Bounds on ground-state correlations in the ionic Hubbard model on the chain at n = 2/3

Spin-½ electrons move on an infinite one-dimensional lattice with sites A and B in each cell. Each cell's bonds, with the far end's cell offset in brackets, are A–B, B–A(1). Each site has two bonds.

  H = −Σ_bonds t T_ij + Σ_sites [U d_i + ε n_i],

with T_ij = Σ_σ (c†_iσ c_jσ + h.c.), n_i = n_i↑ + n_i↓ and d_i = n_i↑ n_i↓. Here t = 1 and U = 4; ε = 2 on A; ε = −2 on B. There are n = 2/3 electrons per site, or 4/3 per cell, and e is the ground-state energy per site. What can be proved about ⟨n(B0)⟩ and ⟨d(B0)⟩ and about other local means, in any ground state averaged over the translations and point symmetries of H? Sites are named by position, so B1 is site B of cell 1.

Bounds and proved ranges are rounded outwards (lower ends down, upper ends up). Percentages and ratios come from the printed numbers.

Averaging also over spin rotations changes none of the means bounded here. The state's expectation values (moments) have the given density, and obey four more kinds of constraint. Minimizing and maximizing a mean over all symmetric moments that do so is a semidefinite program, whose dual certifies the range.

Positivity: ⟨O†O⟩ ≥ 0 for every O on one bond, and for all linear combinations of the following. Operators are taken from windows: those of radius 0 to 5, counted in bonds, around the site B0 hold 1, 3, 5, 7, 9 and 11 sites. The largest supplies c_i; b_i. That of radius 3 supplies S_i; {n_i, n_i²}; c_i c_i; c†_i c_j; c_i c_j; ñ_i c_j; S_i c_j; c†_i c_j c_j; S_i S_j; S_i c_l. Here a pair i, j is a bond; l is two bonds from i; ñ_i = n_i − 1; b_iσ = (2n_i,−σ − 1)c_iσ; S is the spin. Adjoints and all spin components are included. Positivity is also imposed for all O on the sites A0 B0 A1 and B0 A1 B1. These involve 717 moments and give e ≥ −1.2869.

Energy: a ground state lies below every trial state. Uncorrelated sites, filled at random so as to minimize just the on-site terms, have energy −2/3. A Hartree–Fock state (local spins up to 0.36, a net spin of 0.17 per site) gives e ≤ −1.2061. Matrix-product states of bond dimension 16, 40 and 100 give e ≤ −1.2624, −1.2643 and −1.2647. So the moments' energy is held below −1.2647.

Stationarity: ⟨[H, O]⟩ = 0 for every number-conserving O. A search among O of low degree gave 32 independent equations with no new moments, raising the bound to −1.2862. Examples follow. We write P_ij = c†_i↑ c†_i↓ c_j↓ c_j↑ + h.c., X_ij = Σ_σ (c†_iσ c_jσ + h.c.) n_i,−σ, Y_ij = Σ_σ (c†_iσ c_jσ + h.c.)(n_i,−σ − n_j,−σ)², S_ij = ½ c†_i σ c_j + h.c. (σ being the Pauli matrices) and R_kij = c†_k↑ c†_k↓ (c_i↓ c_j↑ + c_j↓ c_i↑) + h.c.
O = Σ_σ c†_iσ c_jσ − h.c., with i = B1, j = A1, gives after merging equivalent terms
  −2⟨n(A1)⟩ + 2⟨n(B1)⟩ − 4⟨T(A1,B1)⟩ − 4⟨X(A1,B1)⟩ + 4⟨X(B1,A1)⟩ − ⟨T(A1,A2)⟩ + ⟨T(B0,B1)⟩ = 0.
From the best trial state's unrounded means these terms are about −0.53, 2.14, −3.09, −0.31, 1.58, −0.26 and 0.47, which cancel to two decimals. Without stationarity, the moments found at the lowest and highest ⟨n(B0)⟩ make it −0.94 and 0.86.
O = Σ_σ n_i,−σ c†_iσ c_jσ − h.c., with i = B1, j = A1, gives after merging equivalent terms
  4⟨d(B1)⟩ − ⟨n(A1) n(B1)⟩ + 4⟨S(A1)·S(B1)⟩ + 2⟨P(A1,B1)⟩ − 2⟨X(A1,B1)⟩ − 2⟨X(B1,A1)⟩ + 2⟨Y(A1,B1)⟩ + ⟨X(B0,B1)⟩ − 0.5⟨n(B1) T(A1,A2)⟩ + 2⟨S(B1)·S(A1,A2)⟩ + ⟨R(B1,A1,A2)⟩ = 0.
From the best trial state's unrounded means these terms are about 0.5907, −0.2203, −0.3914, 0.0846, −0.1540, −0.7920, 0.9099, 0.3185, −0.0848, −0.3946 and 0.1332, with sum −0.0002. Without stationarity, the moments found at the lowest and highest ⟨n(B0)⟩ make it −0.41 and 0.50.
O = Σ_σ n_i,−σ c†_iσ c_jσ − h.c., with i = A1, j = B1, gives after merging equivalent terms
  4⟨d(A1)⟩ − ⟨n(A1) n(B1)⟩ + 4⟨S(A1)·S(B1)⟩ + 2⟨P(A1,B1)⟩ + 6⟨X(A1,B1)⟩ − 2⟨X(B1,A1)⟩ + 2⟨Y(A1,B1)⟩ + ⟨X(A1,A2)⟩ − 0.5⟨n(A1) T(B0,B1)⟩ + 2⟨S(A1)·S(B0,B1)⟩ + ⟨R(A1,B0,B1)⟩ = 0.
From the best trial state's unrounded means these terms are about 0.03, −0.22, −0.39, 0.08, 0.46, −0.79, 0.91, 0.02, −0.004, −0.23 and 0.13, which cancel to two decimals. Without stationarity, the moments found at the lowest and highest ⟨n(B0)⟩ make it 0.08 and −0.08.

Stability: the state is a ground state of H − μN for some chemical potential μ, so ⟨O†[H − μN, O]⟩ ≥ 0. This is imposed for linear combinations of one-site operators from the window of radius 3. Since μ is unknown, they have to conserve N. For Hermitian O it is the sum rule ⟨[O, [H, O]]⟩ ≥ 0:
  O = d(B0) gives 2⟨X(B0,A0)⟩ ≥ 0;
  O = n(B0) gives 2⟨T(A0,B0)⟩ ≥ 0.

The table has the proved ranges as constraints are added, and then as some are weakened again.
constraints | ⟨n(B0)⟩ | ⟨d(B0)⟩ | seconds
single bonds and energy | 0.7722 to 1.2406 | 0.0135 to 0.3045 | <0.1
positivity and energy | 0.9823 to 1.1378 | 0.0886 to 0.1992 | 3
+ stationarity | 1.0481 to 1.0822 | 0.1327 to 0.1580 | 2
+ stability | 1.0481 to 1.0822 | 0.1327 to 0.1580 | 2
all four, with the mean-field ceiling −1.2061 | 1.0177 to 1.1099 | 0.1096 to 0.1861 | 2
no energy ceiling | 0.2765 to 1.1809 | 0.0000 to 0.4389 | 2
no energy ceiling and no stability | 0.0355 to 1.1810 | 0.0000 to 0.4444 | 2
For ⟨n(B0)⟩, stationarity narrows the range by 78%. With no ceiling it is 27 times as wide, and there stability cuts 21% of the range. For ⟨d(B0)⟩, stationarity narrows the range by 77%. With no ceiling it is 17 times as wide.

With all constraints, the proved ranges are these, beside uncertified values.
mean | bonds apart | proved range | best trial state | mean field
⟨n(B0)⟩ | 0 | 1.0481 to 1.0822 | 1.0675 | 1.1075
⟨n(A0)⟩ | 0 | 0.251 to 0.286 | 0.266 | 0.226
⟨d(B0)⟩ | 0 | 0.1327 to 0.1580 | 0.1477 | 0.1799
⟨d(A0)⟩ | 0 | 0.0056 to 0.0124 | 0.0071 | 0.0122
⟨T(A0,B0)⟩ | 1 | 0.736 to 0.823 | 0.772 | 0.709
⟨T(A0,A1)⟩ | 2 | 0.201 to 0.348 | 0.263 | 0.302
⟨T(B0,B1)⟩ | 2 | 0.314 to 0.653 | 0.474 | 0.249
⟨S(A0)·S(B0)⟩ | 1 | −0.112 to −0.082 | −0.098 | −0.055
⟨S(B0)·S(B1)⟩ | 2 | −0.242 to 0.110 | −0.127 | 0.126
⟨S(A0)·S(A1)⟩ | 2 | −0.032 to 0.010 | −0.006 | −0.007
⟨S(A0)·S(B1)⟩ | 3 | −0.093 to 0.119 | 0.015 | −0.009
⟨n(A0) n(B0)⟩ | 1 | 0.203 to 0.238 | 0.220 | 0.186
⟨n(B0) n(B1)⟩ | 2 | 1.035 to 1.169 | 1.119 | 1.198
⟨n(A0) n(A1)⟩ | 2 | 0.018 to 0.106 | 0.054 | 0.037
⟨n(A0) n(B1)⟩ | 3 | 0.205 to 0.361 | 0.274 | 0.239
⟨P(A0,B0)⟩ | 1 | 0.036 to 0.051 | 0.042 | 0.062

The sign of the spin correlation is antiferromagnetic for ⟨S(A0)·S(B0)⟩, and left open for ⟨S(B0)·S(B1)⟩, ⟨S(A0)·S(A1)⟩ and ⟨S(A0)·S(B1)⟩. The ranges prove, for instance, ⟨n(B0)⟩ > ⟨n(A0)⟩, ⟨d(B0)⟩ > ⟨d(A0)⟩ and ⟨n(B0) n(B1)⟩ > ⟨n(A0) n(A1)⟩. They exclude the mean-field value of 10 of these means. The energy itself is known to 3.6% of the 0.5980 gained over the uncorrelated sites: −1.2862 ≤ e ≤ −1.2647.